Is the CCSD density matrix that of any state? Nitrilimine (HCNNH) with C–N1 at 1.4 Å, (8e, 7o)

The model geometry is C1, with these bond lengths in Å: C–N1 1.19; N1–N2 1.23; C–H1 1.06; N2–H2 1.00. Angles: C–N1–N2 180°, H1–C–N1 136°, H2–N2–N1 115°. Dihedral: H1–C–N2–H2 −98°. From there C–N1 is set to 1.4 Å, the pieces moving rigidly. H is the Coulomb Hamiltonian of 8 electrons in the 7 natural orbitals of a singlet CASSCF/cc-pVDZ solution, with 7 inner orbitals kept full. This finite model is defined by its integrals in double precision, and its lower bounds say nothing about the continuum.

Orbitals (main atomic weights):
1: σ(C–N1); N1 2p 34%, C 2p 29%, N1 2s 25%
2: π(C–N1, N1–N2); N1 2p 59%, N2 2p 24%
3: π(C–N1); N1 2p 53%, C 2p 40%
4: nonbonding; C 2p 47%, N2 2p 38%
5: π*(C–N1, N1–N2); N1 2p 40%, N2 2p 35%
6: π*(C–N1); C 2p 59%, N1 2p 35%
7: σ*(C–N1); C 2p 40%, N1 2s 24%, C 2s 20%

The determinant Φ with occupations |2222000⟩ lies at −147.7218 hartree. E is H's lowest singlet eigenvalue, in millihartree (mEh) from there, and −E will be called the correlation energy. Which positivity conditions do the CCSD moments break, and does that take the CCSD energy below E?

Energy bounds are rounded outwards (lower ones down, upper ones up), and the Hartree–Fock, MP2, CCSD and CCSD(T) energies towards E. The bounds' gaps, and the percentages that follow, come from the printed numbers.

⟨H⟩ is linear in the one- and two-electron density matrices (the moments), so its minimum under conditions that every state obeys is a lower bound, here certified in interval arithmetic. The minimizing moments are called the optimum. With annihilators a, occupations n = a†a and their total N, ⟨B†B⟩ ≥ 0 for any linear combination B of monomials aa (D), a†a† (Q) or a†a (G). For aaa (T1) or a†aa (T2), the three-electron terms cancel in ⟨B†B + BB†⟩ ≥ 0. The moments are spin-invariant, and obey the sum rules ⟨X(N − 8)⟩ = ⟨XS_z⟩ = 0 for X = 1 or a†a.

Full CI (490 singlet functions) gives a state Ψ with the leading weights |2222000⟩ 0.871, |2220200⟩ 0.036, |2202020⟩ 0.025, |2211110⟩ 0.013, |1212011⟩ 0.0093, |2112110⟩ 0.0092. Ψ proves E ≤ −152.888 and is numerically exact, so a lower bound's gap to that is its own slack. MP2, CCSD (iterated from the CISD amplitudes) and CCSD(T) are floating-point values for the same H, on the restricted Hartree–Fock solution that Φ relaxes to. Its HOMO–LUMO gap is 0.52 hartree. In mEh from Φ, it lies at −9.936, MP2 at −119.717, CCSD at −146.651 and CCSD(T) at −151.501.

The CCSD moments are symmetrized matrix elements between its left (Λ) and right states. They obey the sum rules and give its energy, but since the two states differ, squares need not be positive. Like the optima, they are uncertified. In this selection, n with no arrow counts both spins, and S is an orbital's spin.
rounded mean of | Ψ | CCSD | DQG+T1+T2 | DQG
n₁ | 1.972 | 1.974 | 1.972 | 1.969
n₂ | 1.963 | 1.964 | 1.962 | 1.953
n₃ | 1.900 | 1.911 | 1.897 | 1.881
n₄ | 1.890 | 1.920 | 1.887 | 1.874
n₅ | 0.142 | 0.111 | 0.146 | 0.146
n₆ | 0.102 | 0.091 | 0.105 | 0.139
n₇ | 0.030 | 0.029 | 0.031 | 0.038
a†₅↑a†₅↓a₄↓a₄↑ | −0.188 | −0.159 | −0.189 | −0.198
a†₆↑a†₆↓a₃↓a₃↑ | −0.161 | −0.156 | −0.163 | −0.173
a†₅↑a†₅↓a₂↓a₂↑ | −0.086 | −0.090 | −0.087 | −0.100
S₃·S₆ | −0.020 | −0.018 | −0.019 | −0.018
S₅·S₆ | −0.011 | −0.010 | −0.012 | −0.015

An eigenvalue is the least value of a condition's mean square over B with coefficients of norm 1. For the CCSD moments:
condition | eigenvalue | its operator B
D | −0.00036 | 0.96 a₆↓a₆↑ − 0.16 a₅↓a₅↑ + 0.15 a₃↓a₃↑ − 0.15 a₇↓a₇↑ + …
Q | −0.00060 | 0.62 a†₄↑a†₄↓ − 0.53 a†₃↑a†₃↓ + 0.38 a†₂↑a†₂↓ + 0.21 a†₃↑a†₄↓ − 0.21 a†₃↓a†₄↑ + …
G | −0.00047 | 0.58 a†₄↑a₅↓ + 0.56 a†₂↑a₅↓ − 0.54 a†₃↑a₆↓ + 0.13 a†₃↑a₅↓ + 0.12 a†₁↑a₅↓ + …
T1 | −0.00046 | 0.72 a₅↓a₅↑a₂↑ − 0.63 a₅↓a₅↑a₄↑ − 0.13 a₅↓a₅↑a₃↑ − 0.12 a₇↑a₅↓a₂↑ + 0.10 a₄↓a₄↑a₂↑ + …
T2 | −0.0010 | 0.46 n₆↑a₃↑ + 0.27 n₆↓a₃↑ − 0.22 a†₇↑a₆↑a₁↑ + 0.21 n₇↑a₃↑ + 0.19 a†₆↓a₆↑a₃↓ + …

CCSD violates D, for example on orbitals 1 [σ(C–N1)], 3 [π(C–N1)], 5 [π*(C–N1, N1–N2)], 6 [π*(C–N1)] and 7 [σ*(C–N1)]. Take B₁ = a₃↑a₁↑, B₂ = a₆↑a₅↑ and B₃ = a₇↑a₆↑.
rounded mean of | Ψ | CCSD
B₁†B₁ = n₁↑n₃↑ | 0.93816 | 0.94332
B₂†B₂ = n₅↑n₆↑ | 0.00755 | 0.00241
B₃†B₃ = n₆↑n₇↑ | 0.00227 | 0.00102
B₁†B₂ = a†₁↑a†₃↑a₆↑a₅↑ | −0.00492 | −0.00486
B₁†B₃ = a†₁↑a†₃↑a₇↑a₆↑ | −0.02940 | −0.02925
B₂†B₃ = −n₆↑a†₅↑a₇↑ | −0.00069 | −0.00052
For B = B₁ + 7B₂ + 27B₃, the last column gives ⟨B†B⟩ = 0.94332 + 49×0.00241 + 729×0.00102 − 14×0.00486 − 54×0.02925 − 378×0.00052 = −0.03911, against 1.04564 in Ψ.

CCSD violates Q, for example on orbitals 3 [π(C–N1)], 4 [nonbonding], 5 [π*(C–N1, N1–N2)], 6 [π*(C–N1)] and 7 [σ*(C–N1)]. Take B₁ = a†₆↑a†₇↑, B₂ = a†₅↑a†₆↑ and B₃ = a†₃↑a†₄↑.
rounded mean of | Ψ | CCSD
B₁†B₁ = (1−n₆↑)(1−n₇↑) = 1 − n₆↑ − n₇↑ + n₆↑n₇↑ | 0.93607 | 0.94094
B₂†B₂ = (1−n₅↑)(1−n₆↑) = 1 − n₅↑ − n₆↑ + n₅↑n₆↑ | 0.88579 | 0.90128
B₃†B₃ = (1−n₃↑)(1−n₄↑) = 1 − n₃↑ − n₄↑ + n₃↑n₄↑ | 0.00551 | 0.00168
B₁†B₂ = (1 − n₆↑)a†₅↑a₇↑ | −0.00069 | −0.00038
B₁†B₃ = a₇↑a₆↑a†₃↑a†₄↑ = a†₃↑a†₄↑a₇↑a₆↑ | −0.01138 | −0.01104
B₂†B₃ = a₆↑a₅↑a†₃↑a†₄↑ = a†₃↑a†₄↑a₆↑a₅↑ | 0.03785 | 0.03872
For B = B₁ − 3B₂ + 62B₃, the last column gives ⟨B†B⟩ = 0.94094 + 9×0.90128 + 3844×0.00168 + 6×0.00038 − 124×0.01104 − 372×0.03872 = −0.26014, against 14.60144 in Ψ.

The lower bounds L are:
conditions | L | gap over −E | seconds
DQ | −819.626 | 436% | 0.3
DQG | −166.319 | 8.8% | 0.4
DQG+T1 | −159.896 | 4.6% | 1
DQG+T1+T2 | −154.260 | 0.90% | 7.8
Each comes with an identity ⟨H⟩ − L = a sum of squares, which holds for any moments that obey the sum rules. Split by condition, the certificates found give, in mEh:
certificate | moments | D | Q | G | T1 | T2 | rounding | ⟨H⟩ − L
DQ | Ψ | 165.476 | 501.262 | – | – | – | 0.000 | 666.738
DQ | CCSD | 167.878 | 505.097 | – | – | – | 0.000 | 672.975
DQG | Ψ | 0.791 | 3.286 | 9.353 | – | – | 0.001 | 13.431
DQG | CCSD | 0.964 | 3.557 | 15.147 | – | – | 0.000 | 19.668
DQG+T1 | Ψ | 0.000 | 0.532 | 3.520 | 2.955 | – | 0.001 | 7.008
DQG+T1 | CCSD | 0.000 | 0.586 | 9.075 | 3.584 | – | 0.000 | 13.245
DQG+T1+T2 | Ψ | 0.000 | 0.033 | 0.277 | 0.000 | 1.061 | 0.001 | 1.372
DQG+T1+T2 | CCSD | 0.000 | 0.233 | 1.802 | 0.000 | 5.573 | 0.001 | 7.609

CCSD is at least 6.237 mEh above E (about 4.1% of −E), although no state has its moments. CCSD(T) is at least 1.387 mEh above E (about 0.91% of −E). MP2 is at least 33.171 mEh above E (about 22% of −E).